The Hartree–Fock weight in cyclic Be₃, from energy moments

Be₃ is an equilateral triangle in the yz plane with a vertex on the z axis. It has Be–Be = 2.20 Å. Ĥ is the Coulomb Hamiltonian of 6 electrons (6 more are frozen) in 10 orbitals: 2a₁′² 2e′⁴ of Hartree–Fock (RHF) in cc-pVDZ, and the lowest 7 of the 9 virtual combinations closest to the ANO-RCC-MB space. Its rounded integrals define a finite-basis problem, not the continuum one. Energies are in mEh, with totals counted from E(RHF) = −43.714 Eh. The Fock levels are 2a₁′ −479, 2e′ −254, 1a₂″ 16, 3a₁′ 35, 3e′ 65, 1e″ 177 and 1a₂′ 313. Percentages are uncertified weights of vectors in excitations i → a of the RHF determinant (only the largest are listed).

ψ is the lowest of 1294 ¹A₁ states (in C₂v), with energy E₀. Bound w = |⟨Φ|ψ⟩|², for the RHF determinant Φ, from its Lanczos coefficients a_k (diagonal) and b_k, which encode its energy moments, and a sharp floor under the second level. Bounds are rounded outwards. Widths are taken from the printed bounds; other table entries, intermediate steps and diagnostics use unrounded values.

As exceptions, (V/D)², the share of the variance and the share of the slack come from the printed numbers.

The second ¹A₁ level (52% 2e′ → 3a₁′), rounded down, is β = −21. A verified Cholesky factorization of Ĥ − β plus a rank-one term proves that only ψ lies below it (this step needs the whole matrix, and is not timed below). So w is Φ's whole weight below −21. These are the heaviest excitations in ψ, each with the norm V and mean energy D of its part of ĤΦ, and the first-order weight (V/D)² (all uncertified):
excitation | coupling V | energy D | (V/D)² | weight in ψ
2e′² → 3a₁′ 3e′ | 74 | 278 | 0.071 | 0.062
2e′² → 3e′² | 119 | 405 | 0.086 | 0.053
2e′ → 3e′ | 0 | – | 0 | 0.043
2e′² → 3a₁′² | 44 | 215 | 0.042 | 0.026
2a₁′ 2e′ → 1a₂″ 1e″ | 75 | 593 | 0.016 | 0.019

Their V² make up 62% of the variance, b₁² = 209.38². As the mean a₁ = 0 lies above β = −21, two moments allow w = 0. Next, a₂ = 521.64, so the Ritz values are 260.82 ∓ √(260.82² + 209.38²) = −73.65 and 595.29. As E₀ is below the first, averaging (Ĥ − 595.29)² in Φ gives w ≤ (209.38² + 595.29²)/668.94² ≈ 0.890 (Gauss). For the other side, the pivots of the Lanczos matrix minus β start from d₁ = 21, with d₂ = 521.64 + 21 − 209.38²/21 = −1545.0. Closing the chain with a* = β + b₂²/d₂ = −21 + 339.66²/(−1545.0) = −95.7 makes β an eigenvalue, with the levels −276.2, −21 and 723.2 (Gauss–Radau) and the lowest eigenvector (1, −1.3191, 2.4819). No spectrum with these moments has less weight below β (Chebyshev–Markov–Stieltjes), so w ≥ 1/(1 + 1.3191² + 2.4819²) ≈ 0.112.

Repeating this for 10 steps (17 ms to find a_k and b_k), the lowest levels also enclose E₀ (Lehmann, Ritz). The last column uses the uncertified w = 0.7032:
k | a_k | b_k | d_k | a* | E₀ ≥ | E₀ ≤ | w ≥ | w ≤ | width/(1 − w)
1 | 0 | 209 | 21 | 2067 | none | 0 | 0 | 1 | 3.4
2 | 522 | 340 | −1545 | −96 | −276.2 | −73.6 | 0.112 | 0.890 | 2.6
3 | 843 | 484 | 939 | 229 | −137.3 | −89.8 | 0.383 | 0.828 | 1.5
4 | 1072 | 664 | 843 | 503 | −114.2 | −95.2 | 0.545 | 0.795 | 0.84
5 | 1269 | 755 | 766 | 723 | −107.9 | −98.2 | 0.614 | 0.769 | 0.52
6 | 1563 | 870 | 840 | 880 | −105.5 | −100.1 | 0.648 | 0.748 | 0.34
7 | 1547 | 640 | 668 | 591 | −104.3 | −101.6 | 0.668 | 0.725 | 0.19
8 | 1270 | 553 | 679 | 430 | −103.5 | −102.3 | 0.683 | 0.712 | 0.098
9 | 1193 | 548 | 763 | 372 | −103.06 | −102.60 | 0.693 | 0.707 | 0.047
10 | 1149 | 587 | 777 | 422 | −102.87 | −102.68 | 0.6989 | 0.7047 | 0.020

At k = 3, 72% of the slack is in the lower bound, whose spectrum puts 0.50 at −21. The true second level has no weight, and the heaviest excited levels have 0.11 at 10 (44% 2e′ → 3e′), 0.040 at 274 (20% 2e′³ → 3a₁′² 3e′) and 0.012 at 414 (12% 2a₁′ 2e′² → 3a₁′ 3e′²), uncertified. Lowering β to −62 or −86 would leave w ≥ 0.081 or 0. Knowing E₀ = −102.74 would give Gordon's w ≤ 1/(1 + (102.74/209.38)²) ≈ 0.806, and then [0.527, 0.757] at k = 2, [0.647, 0.732] at k = 3 and [0.676, 0.716] at k = 4.

Varying Be–Be, with new orbitals each time:
Be–Be | b₁ | a₂ | b₂ | β | w ≥ (Cantelli) | w at k = 2 | w later | heaviest excitation
1.90 Å | 202 | 599 | 358 | −15 | none | [0.112, 0.915] | [0.6799, 0.6840] at k = 11 | 6.8% 2e′ → 3e′
2.20 Å | 209 | 522 | 340 | −21 | none | [0.112, 0.890] | [0.7014, 0.7039] at k = 11 | 6.2% 2e′² → 3a₁′ 3e′
2.60 Å | 207 | 441 | 294 | −4 | none | [0.233, 0.865] | [0.7550, 0.7579] at k = 9 | 4.7% 2e′² → 3e′²
3.50 Å | 189 | 378 | 234 | 88 | 0.177 | [0.605, 0.854] | [0.7891, 0.7929] at k = 5 | 3.0% 2a₁′ 2e′ → 1a₂″ 1e″

So w rises at each step from 1.90 Å to 3.50 Å.